Contact forces on a line: energy bounds for ABC with masses 1 : 1 : 4

Particles on a continuous line, at zero total momentum, have H = Σpᵢ²/2mᵢ − Σgᵢⱼ δ(xᵢ − xⱼ), with ħ = 1, masses m_A = 1, m_B = 1 and m_C = 4, and couplings g_AC = 1, g_BC = 2 and g_AB = 1, 2 or 5. Bound the bottom E of the spectrum of ABC, and test its stability.

Bounds given as decimals are rounded outwards (lower ones down, upper ones up), and decimal values of ε down. Percentages come from the printed numbers.

Pairs. If the kinetic energy is shared out as Σaᵢⱼpᵢⱼ², with pᵢⱼ conjugate to xᵢ − xⱼ, each attractive pair contributes at least −g²/4a. With μ the reduced mass, the naive a = 1/(4μ) drops the pairs' overall motion, and Hall and Post's a = (mᵢ + mⱼ)/(2μΣm) does not. Their optimized version also mixes spectators' momenta into each pᵢⱼ (particles are numbered alphabetically). Percentages are gaps to the best upper bound, relative to its size.
For g_AB = 1, the attractive pairs AB, AC and BC get a = (1/2, 5/16, 5/16) and E ≥ −1/2 − 4/5 − 16/5 = −9/2 (63%), or a = (1/3, 25/48, 25/48) and E ≥ −3/4 − 12/25 − 48/25 = −63/20 (14%). With p₁₂ = (p₁ − p₂)/2 − (7/40)p₃, p₁₃ = (p₁ − p₃)/2 − (11/32)p₂ and p₂₃ = (p₂ − p₃)/2 − (2/9)p₁, the shares can be a = (0.4275, 0.3861, 0.5704), rounded down, and E ≥ −2.986 (8.2%).
For g_AB = 2, the attractive pairs AB, AC and BC get a = (1/2, 5/16, 5/16) and E ≥ −2 − 4/5 − 16/5 = −6 (54%), or a = (1/3, 25/48, 25/48) and E ≥ −3 − 12/25 − 48/25 = −27/5 (38%). With p₁₂ = (p₁ − p₂)/2 − (5/42)p₃, p₁₃ = (p₁ − p₃)/2 − (2/9)p₂ and p₂₃ = (p₂ − p₃)/2 − (3/26)p₁, the shares can be a = (0.6511, 0.3004, 0.5073), rounded down, and E ≥ −4.340 (11%).
For g_AB = 5, the attractive pairs AB, AC and BC get a = (1/2, 5/16, 5/16) and E ≥ −25/2 − 4/5 − 16/5 = −33/2 (66%), or a = (1/3, 25/48, 25/48) and E ≥ −75/4 − 12/25 − 48/25 = −423/20 (113%). With p₁₂ = (p₁ − p₂)/2 − (1/18)p₃, p₁₃ = (p₁ − p₃)/2 + (1/22)p₂ and p₂₃ = (p₂ − p₃)/2 + (1/10)p₁, the shares can be a = (0.8949, 0.2099, 0.3857), rounded down, and E ≥ −10.768 (8.4%).

Orderings. Cut space into the orderings of the particles, and split each contact's g into shares y and y′ for the two orderings that meet there. In one ordering, give the particles numbers u that step up by y from left to right. Completing the squares |∂ᵢΨ + 2mᵢuᵢΨ|², with Σmu shifted to 0, absorbs those shares and leaves the energy ε = −2[Σmu² − (Σmu)²/Σm], so E ≥ min ε. One choice is y = g/2. Another is Barta's, 2mᵢuᵢ = −∂ᵢ ln ψ for ψ = exp(−Σκᵢⱼ|xᵢ − xⱼ|) with κ = μg, and then ε is ψ's local energy. Mirror images are counted together.
For g_AB = 1, κ = 1/2 (AB), 4/5 (AC) and 8/5 (BC).
ordering | ε for y = g/2 | 2mu from ψ | its ε
ABC | −53/12 | −13/10, −11/10, 12/5 | −2.170
ACB | −29/12 | −13/10, −4/5, 21/10 | −3.130
BAC | −7/4 | −21/10, −3/10, 12/5 | −2.970
Halving is limited by ABC, where u = (0, 1/2, 3/2) and E ≥ −2[37/4 − (13/2)²/6] = −53/12 (60%). Barta's choice is limited by ACB, and gives E ≥ −3.130 (13%).
For g_AB = 2, κ = 1 (AB), 4/5 (AC) and 8/5 (BC).
ordering | ε for y = g/2 | 2mu from ψ | its ε
ABC | −7 | −9/5, −3/5, 12/5 | −63/25
ACB | −29/12 | −9/5, −4/5, 13/5 | −127/25
BAC | −11/3 | −13/5, 1/5, 12/5 | −103/25
Halving is limited by ABC, where u = (0, 1, 2) and E ≥ −2[17 − 9²/6] = −7 (79%). Barta's choice is limited by ACB, and gives E ≥ −127/25 (30%).
For g_AB = 5, κ = 5/2 (AB), 4/5 (AC) and 8/5 (BC).
ordering | ε for y = g/2 | 2mu from ψ | its ε
ABC | −79/4 | −33/10, 9/10, 12/5 | −6.570
ACB | −29/12 | −33/10, −4/5, 41/10 | −13.930
BAC | −173/12 | −41/10, 17/10, 12/5 | −10.570
Halving is limited by ABC, where u = (0, 5/2, 7/2) and E ≥ −2[221/4 − (33/2)²/6] = −79/4 (99%). Barta's choice is limited by ACB, and gives E ≥ −13.930 (40%).

Best shares. Maximizing min ε, with y + y′ ≥ g at each contact, is a convex problem, whose solution is rounded here. The last column compares its multipliers with the orderings' probabilities in the best one-term trial state, each rounded so that they add up to 1. For g_AB = 1:
ordering | y | ε | probability
ABC | 0.15, 0.94 | −2.770 | 0.319 / 0.345
ACB | 0.55, 1.06 | −2.766 | 0.442 / 0.431
BAC | 0.85, 0.45 | −2.765 | 0.239 / 0.224
So E ≥ −2.770, and with six decimals in y, E ≥ −2.7666 (0.29%, 0.05 s).
For g_AB = 2:
ordering | y | ε | probability
ABC | 0.705, 0.784 | −3.942 | 0.311 / 0.357
ACB | 0.727, 1.216 | −3.935 | 0.415 / 0.371
BAC | 1.295, 0.273 | −3.937 | 0.274 / 0.272
So E ≥ −3.942, and with six decimals in y, E ≥ −3.938 (0.92%, 0.02 s).
For g_AB = 5:
ordering | y | ε | probability
ABC | 2.32, 0.16 | −10.029 | 0.332 / 0.379
ACB | 1.3, 1.84 | −10.054 | 0.334 / 0.281
BAC | 2.68, −0.3 | −10.067 | 0.334 / 0.340
So E ≥ −10.067, and with six decimals in y, E ≥ −10.050 (1.2%, 0.01 s).

Upper bounds. The state exp(−Σ c × gap between neighbours) is continuous if each rate c depends only on the two groups that the gap separates, and an ordering then has weight Π1/c, as does its mirror image.
For g_AB = 1, ψ has c = 13/10 (A|BC), 21/10 (B|AC) and 12/5 (C|AB), and the weighted mean of its unrounded ε gives E ≤ −2.746. Rates (1.3, 2, 2.5) give −2.7523, and a sum of six such terms gives −2.7585 (0.7 s).
For g_AB = 2, ψ has c = 9/5 (A|BC), 13/5 (B|AC) and 12/5 (C|AB), and the weighted mean of its ε gives E ≤ −327/85. Rates (1.9, 2.5, 2.6) give −3.879, and a sum of six such terms gives −3.902 (0.9 s).
For g_AB = 5, ψ has c = 33/10 (A|BC), 41/10 (B|AC) and 12/5 (C|AB), and the weighted mean of its unrounded ε gives E ≤ −9.719. Rates (3.5, 3.9, 2.9) give −9.847, and a sum of six such terms gives −9.933 (1.8 s).

Result. The same method bounds the fragments, whose energies are the break-up thresholds. For g_AB = 1, −2.7666 ≤ E ≤ −2.7585. The thresholds obey E(BC) ≥ −8/5, E(AC) ≥ −2/5 and E(AB) ≥ −1/4, so ABC is stable by at least 1.1. For g_AB = 2, −3.938 ≤ E ≤ −3.902. The thresholds obey E(BC) ≥ −8/5, E(AB) ≥ −1 and E(AC) ≥ −2/5, so ABC is stable by at least 2.3. For g_AB = 5, −10.050 ≤ E ≤ −9.933. The thresholds obey E(AB) ≥ −25/4, E(BC) ≥ −8/5 and E(AC) ≥ −2/5, so ABC is stable by at least 3.6.